Energy bounds for the spin-1 Heisenberg chain with nickel-mean bonds

An infinite chain has spins Sₙ of length 1 (ħ = 1). A bond of type A adds Sₙ·Sₙ₊₁ to H, and one of type B adds −0.5 Sₙ·Sₙ₊₁. Each site adds 0.5 (Sᶻₙ)². The letters are those of the infinite word that A → ABBB, B → A generates. Bound the ground-state energy per site, e.

Bounds are rounded outwards (lower ones down, upper ones up). Gaps come from the printed bounds.

The word begins ABBBAAAABBBABBBABBBABBBA. The letter counts transform by [[1, 1], [3, 0]], with leading eigenvalue (1 + √13)/2, so A and B have frequencies (−1 + √13)/6 and (7 − √13)/6. Counting longer words in the substituted ones gives theirs likewise. Share each term equally among the windows of three spins that hold it. H is the sum of the windows' operators, so e is at least the mean of their lowest levels.

bonds | frequency | operator | lowest level
AA | (−5 + 2√13)/9 | 0.5 S₁·S₂ + 0.5 S₂·S₃ + (1/6) (Sᶻ₁)² + (1/6) (Sᶻ₂)² + (1/6) (Sᶻ₃)² | −1.2678
AB | (7 − √13)/18 | 0.5 S₁·S₂ − 0.25 S₂·S₃ + (1/6) (Sᶻ₁)² + (1/6) (Sᶻ₂)² + (1/6) (Sᶻ₃)² | −0.8994
BA | (7 − √13)/18 | −0.25 S₁·S₂ + 0.5 S₂·S₃ + (1/6) (Sᶻ₁)² + (1/6) (Sᶻ₂)² + (1/6) (Sᶻ₃)² | −0.8994
BB | (7 − √13)/9 | −0.25 S₁·S₂ − 0.25 S₂·S₃ + (1/6) (Sᶻ₁)² + (1/6) (Sᶻ₂)² + (1/6) (Sᶻ₃)² | −0.3393

So e ≥ −0.7787.

From above, cut the chain into blocks in symmetrized ground states, so that cut bonds average to zero. For example, open blocks have ground energies −1.414 for A, −0.281 for B, −3.485 for AAA, −2.573 for AAB, −1.893 for ABB, −1.827 for BAB and −0.865 for BBB. Optimized cuts give e ≤ −0.444 for blocks of up to 2 spins, −0.547 for 4, −0.610 for 6, −0.625 for 8 and −0.634 for 10. With up to six, the main blocks are BBABB (43% of the spins), BAAAA (18%) and AAAAB (18%). After 8 substitutions A and B become blocks of 1159 and 508 spins that tile the chain with the frequencies of A and B. On them, matrix-product states of bond dimension 16 have energies of at most −772.47 and −334.63, so the mean energy over the mean length gives e ≤ −0.663.

In the optimized lower bounds below, each window may pass to the next any operator on their common spins, which can beat the shares printed above. A gap is the distance to −0.663, as a fraction of that bound's depth below the infinite-temperature energy of 1/3.

spins | words | equal shares | gap | optimized | gap | time
3 | 4 | −0.7787 | 12% | −0.748 | 8.5% | 0.3 s
4 | 7 | −0.748 | 8.5% | −0.707 | 4.4% | 2 s
5 | 9 | −0.727 | 6.4% | −0.686 | 2.3% | 19 s

Hence −0.686 ≤ e ≤ −0.663. The lower bound comes from the optimized windows of five spins in this table, by a separate certificate that is not printed.